Three quarks of masses 3/2, 2 and 2 with a Coulomb strength of 0.1

In the 3D continuum (ħ = 1), with no exchange symmetry imposed, H = p₁²/3 + p₂²/4 + p₃²/4 + Σ (rᵢⱼ − 1/(10rᵢⱼ)). Bound the lowest energy E at zero total momentum.

Final and intermediate bounds are rounded outwards (lower ones down, upper ones up), with their coefficients rounded in the safe direction. Gaps come from the printed numbers.

1. Sharing the kinetic energy. Each of these momenta is conjugate to its pair's separation, and is squared using p₁ + p₂ + p₃ = 0:
k₁₂ = 0.54p₁ − 0.46p₂, k₁₂² = 0.54p₁² + 0.46p₂² − 0.2484p₃²
k₁₃ = 0.54p₁ − 0.46p₃, k₁₃² = 0.54p₁² − 0.2484p₂² + 0.46p₃²
k₂₃ = p₂/2 − p₃/2, k₂₃² = −p₁²/4 + p₂²/2 + p₃²/2
The kinetic energy is at least 0.386k₁₂² + 0.386k₁₃² + 0.336k₂₃², term by term:
p₁²: 0.54·0.386 + 0.54·0.386 − (1/4)·0.336 ≤ 1/3
p₂²: 0.46·0.386 − 0.2484·0.386 + (1/2)·0.336 ≤ 1/4
p₃²: −0.2484·0.386 + 0.46·0.386 + (1/2)·0.336 ≤ 1/4

2. The pairs. H is at least the sum of three pair Hamiltonians, each its ak² plus its potential. If φu > 0 and Q = r(h − ε)(φu)/φ ≥ 0, then h ≥ ε, by Barta's inequality. The polynomial u is the series solution of Q = 0, cut off and rounded down.
As 0.386 ≥ 1/2.60, pairs 12 and 13 are each at least h/2.60, with h = −∇² − 0.26/r + 2.60r.
ε = 3.99, φ = exp(−2.7r): Q = −ru″ − (2 − 5.4r)u′ + (5.14 − 11.28r + 2.6r²)u.
Then u = 1 + 2.57r + 2.63r² + 1.29r³ gives Q ≥ 0.0278r + 0.0526r² + 4.544r³ − 7.714r⁴ + 3.354r⁵ ≥ 0, as 7.714² ≤ 4·4.544·3.354.
As 0.336 ≥ 1/2.98, pair 23 is at least h/2.98, with h = −∇² − 0.298/r + 2.98r.
ε = 4.34, φ = exp(−2.8r): Q = −ru″ − (2 − 5.6r)u′ + (5.302 − 12.18r + 2.98r²)u.
Then u = 1 + 2.65r + 2.78r² + 1.38r³ gives Q ≥ 0.002 + 0.0303r + 0.01856r² + 4.537r³ − 8.524r⁴ + 4.112r⁵ ≥ 0, as 8.524² ≤ 4·4.537·4.112.
So E ≥ 3.99/2.60 + 3.99/2.60 + 4.34/2.98 ≥ 4.525.

3. A Gaussian. Take ψ = exp(−(3r₁₂² + 3r₁₃² + 4r₂₃²)/2), and read its coefficients as conductances, with Laplacian
L = [6, −3, −3; −3, 7, −4; −3, −4, 7].
With node 3 grounded, its inverse is [7, 3; 3, 6]/33.
The resistances Rᵢⱼ are 7 (12), 7 (13) and 6 (23), over 33. Each component of rᵢⱼ has the variance Rᵢⱼ/2, so ⟨r⟩ = 2√(R/π) and ⟨1/r⟩ = 2/√(πR), while ⟨pᵢ²⟩ = 3Lᵢᵢ/2. The kinetic energy is (3/4)(6/(3/2) + 7/2 + 7/2) = 33/4, Σ⟨1/r⟩ = 2√(33/π)·(1/√7 + 1/√7 + 1/√6) ≥ 7.5462, and Σ⟨r⟩ = 2(√7 + √7 + √6)/√(33π) ≤ 1.5206.

4. The upper bound. Stretching that state by t gives ⟨H⟩ ≤ 33/(4t²) + 1.5206t − 0.75462/t. At t = 2.14, E ≤ 4.703.

Result: 4.525 ≤ E ≤ 4.703. The gap is 9.9% of the trial state's kinetic energy, (33/4)/2.14² ≈ 1.80. Exact pair levels, which guided each ε, would give 4.668, and a basis of Gaussians gives 4.682 (both uncertified).

Second case. With no exchange symmetry imposed, H = p₁²/3 + p₂²/4 + p₃²/4 + Σ (rᵢⱼ − 0.4/rᵢⱼ).

1. Sharing the kinetic energy.
k₁₂ = 0.55p₁ − 0.45p₂, k₁₂² = 0.55p₁² + 0.45p₂² − 0.2475p₃²
k₁₃ = 0.55p₁ − 0.45p₃, k₁₃² = 0.55p₁² − 0.2475p₂² + 0.45p₃²
k₂₃ = p₂/2 − p₃/2, k₂₃² = −p₁²/4 + p₂²/2 + p₃²/2
The kinetic energy is at least 0.381k₁₂² + 0.381k₁₃² + 0.345k₂₃², term by term:
p₁²: 0.55·0.381 + 0.55·0.381 − (1/4)·0.345 ≤ 1/3
p₂²: 0.45·0.381 − 0.2475·0.381 + (1/2)·0.345 ≤ 1/4
p₃²: −0.2475·0.381 + 0.45·0.381 + (1/2)·0.345 ≤ 1/4

2. The pairs.
As 0.381 ≥ 1/2.63, pairs 12 and 13 are each at least h/2.63, with h = −∇² − 1.052/r + 2.63r.
ε = 3.03, φ = exp(−2.8r): Q = −ru″ − (2 − 5.6r)u′ + (4.548 − 10.87r + 2.63r²)u.
Then u = 1 + 2.274r + 2.034r² + 0.8285r³ gives Q ≥ 0.002552r + 0.001052r² + 1.5578r³ − 3.6564r⁴ + 2.1789r⁵ ≥ 0, as 3.6564² ≤ 4·1.5578·2.1789.
As 0.345 ≥ 1/2.90, pair 23 is at least h/2.90, with h = −∇² − 1.16/r + 2.90r.
ε = 3.13, φ = exp(−3r): Q = −ru″ − (2 − 6r)u′ + (4.84 − 12.13r + 2.9r²)u.
Then u = 1 + 2.42r + 2.35r² + 1.09r³ gives Q ≥ 0.0028r + 0.0394r² + 3.408r³ − 6.407r⁴ + 3.161r⁵ ≥ 0, as 6.407² ≤ 4·3.408·3.161.
So E ≥ 3.03/2.63 + 3.03/2.63 + 3.13/2.90 ≥ 3.383.

3. A Gaussian. As in the last case.

4. The upper bound. Stretching that state by t gives ⟨H⟩ ≤ 33/(4t²) + 1.5206t − 3.0184/t. At t = 1.9, E ≤ 3.586.

Result: 3.383 ≤ E ≤ 3.586. The gap is 8.9% of the trial state's kinetic energy, (33/4)/1.9² ≈ 2.29. Exact pair levels would give 3.495, and a basis of Gaussians gives 3.526 (both uncertified).